Exactly solvable pieces for the SU(4) Heisenberg model on the stacked square-octagon lattice, J = (1, 3/4, 1/2)

SU(4) spins, each with four colours, sit on the infinite stacked square-octagon lattice (identical layers directly above each other). Its 3D cell has four sites (A1 to A4), and A4(0,−1,0) is A4 shifted by (0,−1,0) cells. Each cell's ten bonds form three symmetry classes:
class 1, J₁ = 1: A1–A2, A1–A3, A2–A4, A3–A4 (in a layer, making squares)
class 2, J₂ = 3/4: A1–A4(0,−1,0), A2–A3(1,0,0) (in a layer, making dimers)
class 3, J₃ = 1/2: A1–A1(0,0,1), A2–A2(0,0,1), A3–A3(0,0,1), A4–A4(0,0,1) (between layers, making chains)
H = Σ J Pᵢⱼ counts each bond once, and Pᵢⱼ swaps two sites' colours. Bound the ground-state energy per site, e.

Decimal bounds are rounded outwards (lower ones down, upper ones up). Gaps and percentages come from the printed numbers.

Let pₖ be the mean of ⟨P⟩ over class k. The classes have 1, 1/2 and 1 bonds per site, so e = p₁ + (3/8)p₂ + (1/2)p₃. An operator inequality on a small piece, averaged over its symmetry copies, constrains p₁, p₂ and p₃ in any state. Minimizing e under such constraints gives a lower bound. A piece's sites are numbered as listed. The sum C of all swaps within a set equals Σ (column − row) over the boxes of its Young diagram, which has at most four rows, and subsets' diagrams combine by the Littlewood–Richardson rule. Diagrams are given by row lengths, in the order of the C terms.

Single bonds allow −1 ≤ p₁, p₂, p₃ ≤ 1, so e ≥ −15/8, with the optimum p = (−1, −1, −1).

Stars.
(a) On the four-arm star {A1, A2, A3, A1(0,0,1), A4(0,−1,0)}, P₁₂+P₁₃+P₁₄+P₁₅ = C(1…5) − C(2…5) has minimum −3, at [2,1³] [2,1,1] (C = −5, −2), and next −2, for example at [2,2,1] [2,2] (C = −2, 0). Its bonds 1–2, 1–3 (class 1), 1–5 (class 2) and 1–4 (class 3) give 2p₁ + p₂ + p₃ ≥ −3, which the last optimum's −4 violates.
(b) On the five-arm star {A1, A2, A3, A1(0,0,1), A1(0,0,−1), A4(0,−1,0)}, P₁₂+P₁₃+P₁₄+P₁₅+P₁₆ = C(1…6) − C(2…6) has minimum −3, at [2,2,1,1] [2,2,1] (C = −5, −2) and [3,1³] [3,1,1] (C = −3, 0), and next −2, for example at [3,2,1] [3,2] (C = 0, 2). Its bonds 1–2, 1–3 (class 1), 1–6 (class 2) and 1–4, 1–5 (class 3) give 2p₁ + p₂ + 2p₃ ≥ −3, which the last optimum's −5 violates.
By p₁ ≥ −1, (a) and (b), e = (1/4)p₁ + (1/4)(2p₁ + p₂ + p₃) + (1/8)(2p₁ + p₂ + 2p₃) ≥ −1/4 − 3/4 − 3/8 = −11/8, now at p = (−1, −1, 0).

Complete multipartite pieces gain nothing, as p = (−1, −1, 0) still satisfies all 3 inequalities kept for these pieces, which aren't listed here.

Trial states give upper bounds.
A group of n sites, antisymmetrized in n colours, has P = −1 inside. Between groups of n and m sites with s colours in common, ⟨P⟩ = s/(nm).
Colour {A1, A2} with 1,2, {A3, A4} with 3,4, {A1(0,0,1), A2(0,0,1)} with 3,4 and {A3(0,0,1), A4(0,0,1)} with 1,2, and repeat by (1,0,0), (0,1,0) and (0,0,2). Then p₁ = (4 × (−1) + 4 × 0)/8 = −1/2, p₂ = 0 and p₃ = 0, so e ≤ −1/2 = −0.5.
Colour {A1, A2, A3, A4} with 1,2,3,4, and repeat in every cell. Then p₁ = −1, p₂ = 1/4 and p₃ = 1/4, so e ≤ −25/32 = −0.78125.
Random colours have e = 15/32, and the second state gains 5/4 on that.

Each row keeps the pieces above it, except in the last column. Gaps run from the exact fractions above to the −25/32 of the second state, relative to that gain.
pieces added | inequalities kept for these pieces (the strongest for each left side) | e ≥ | gap | e ≥ from these and single bonds
single bonds | 6 | −1.8750 | 88% | −1.8750
stars | 13 | −1.3750 | 48% | −1.3750
complete multipartite pieces | 3 | −1.3750 | 48% | −1.8750
Of the inequalities kept in all rows together, 14 aren't printed above, as no bound in the table needs them.

So −1.3750 ≤ e ≤ −0.7812. The second state leaves slack 0 in p₁ ≥ −1, 3/2 in (a) and 7/4 in (b). Multiplied by 1/4, 1/4 and 1/8, that is 0%, 63% and 37% of the gap of 19/32. With e ≤ −25/32, the inequalities above force p₁ ≤ 0.094.

Varying J₂ alone also uses:
  2p₁ + 2p₃ ≥ −3, from equal weights on the four-arm star {A1, A2, A3, A1(0,0,1), A1(0,0,−1)}
The bound is then a broken line:
J₂ | optimal p | e ≥
0 to 1/2 | (−1, 0, −1/2) | −5/4
1/2 to 2 | (−1, −1, 0) | −1 − (1/2)J₂